Octupole sum rules for the m = 1 state of planar hydrogen with flux 1/3, and the bounds that they give

In atomic units and the continuum, H = −½∇² − 1/r in the plane, with an Aharonov–Bohm flux at the origin that shifts each angular momentum m to m + 1/3 (with solutions regular there), and ψ is its nodeless state with m = 1, of energy E = −18/121. The operator W = (x + iy)³ raises its angular momentum by 3. Let w be the weights of the normalized Wψ on the levels of H, continuum included, and ω their energies above E, in units of 2|E|. From the sums t_k = Σw/ωᵏ, bound J = Σwω/(ω² + ν²), this channel's part of the response at the imaginary frequency iν with ν = 1/3; and X = Σww′/(ω + ω′), this channel's dispersion sum for two such systems. Bounds are rounded outwards. Widths are taken from the printed bounds; other table entries, intermediate steps and diagnostics use unrounded values.

With s = 6r/11, the reduced radial function of Wψ is g = s^(29/6) e⁻ˢ, with the moments ⟨s⁻²⟩ = 18/377, ⟨s⁻¹⟩ = 6/29, ⟨s⟩ = 16/3, ⟨s²⟩ = 280/9 and ⟨s³⟩ = 5320/27. In its channel, K = (H − E)/(2|E|) acts as K sʲg = [(j + 3)sʲ⁻¹ − ½j(j + 26/3)sʲ⁻²]g. Its lowest levels are ω₁ = ½(1 − (11/29)²) = 360/841 and ω₂ = ½(1 − (11/35)²) = 552/1225, and the continuum starts at ½. Since Kg = 3g/s, t₋₁ = 18/29 and t₋₂ = 162/377.

Inverse powers stay polynomial (Dalgarno–Lewis). Matching from the top power down gives K⁻¹g = (29/72 + s/4)g, K⁻²g = (9773/25920 + 337s/1440 + s²/20)g and K⁻³g = (4462781/9331200 + 153889s/518400 + 547s²/7200 + s³/120)g. So t₁ = 29/72 + 4/3 = 125/72, t₂ = ‖K⁻¹g‖²/‖g‖² = 841/5184 + 29/27 + 35/18 = 16489/5184, and likewise t₃ = 11322553/1866240, t₄ = 8020229641/671846400 and t₅ ≈ 24.07203. All sums to t₁₈ take 29 ms in exact arithmetic. They are moments in u = 1/ω, which lies between 0 and 841/360. Gauss's rule with k free nodes matches 2k moments, and Radau's, with one more node fixed, matches 2k + 1. If a function's next derivative keeps one sign, so does the error of either.

J is the integral of v/(1 + v/9) over v = u², with weights wω whose moments are t₋₁, t₁, t₃, …; these rules are its Padé approximants. The mean is t₁/t₋₁ = 3625/1296, and the function is concave, so J ≤ (125/72)/(1 + 3625/11664) = 20250/15289 ≈ 1.325. The odd derivatives are positive, so a node at v = 0 gives a lower bound, with no use of the gap. The other node is t₃/t₁ ≈ 3.4946, so J ≥ (125/72)/(1 + 0.38829) ≈ 1.25.
k | last sum used | Radau | Gauss | width/J
1 | t₃ | 1.250 | 1.325 | 5.9%
2 | t₇ | 1.2641 | 1.2653 | 0.095%
3 | t₁₁ | 1.264364 | 1.264380 | 0.0013%
4 | t₁₅ | 1.26436635 | 1.26436656 | 1.7×10⁻⁵%
The closed-form spectrum gives J = 1.26437 to six digits (uncertified).

For X, the kernel uu′/(u + u′) has negative even derivatives in each variable, so Gauss's rule for w is too high. That for wω, with the kernel u²u′²/(u + u′), is too low. One node each gives 1/(2t₋₁) = 29/36 ≤ X ≤ t₁/2 = 125/144. Two nodes for w are the roots of 539/216 − 1177u/360 + u², with 0.3795 at 1.214 and 0.6205 at 2.055. So X ≤ 0.3795²×0.60704 + 2×0.3795×0.6205×0.76324 + 0.6205²×1.0277 ≈ 0.8426. For wω they are 0.2583 at 1.080 and 0.3624 at 1.990.
k | last sum used | lower | upper | width/X
1 | t₁ | 0.805 | 0.869 | 7.6%
2 | t₃ | 0.8409 | 0.8426 | 0.20%
3 | t₅ | 0.841910 | 0.841966 | 0.0067%
4 | t₇ | 0.8419443 | 0.8419466 | 0.00027%
5 | t₉ | 0.84194570 | 0.84194582 | 1.4×10⁻⁵%
The closed-form spectrum gives X = 0.841946 to six digits (uncertified).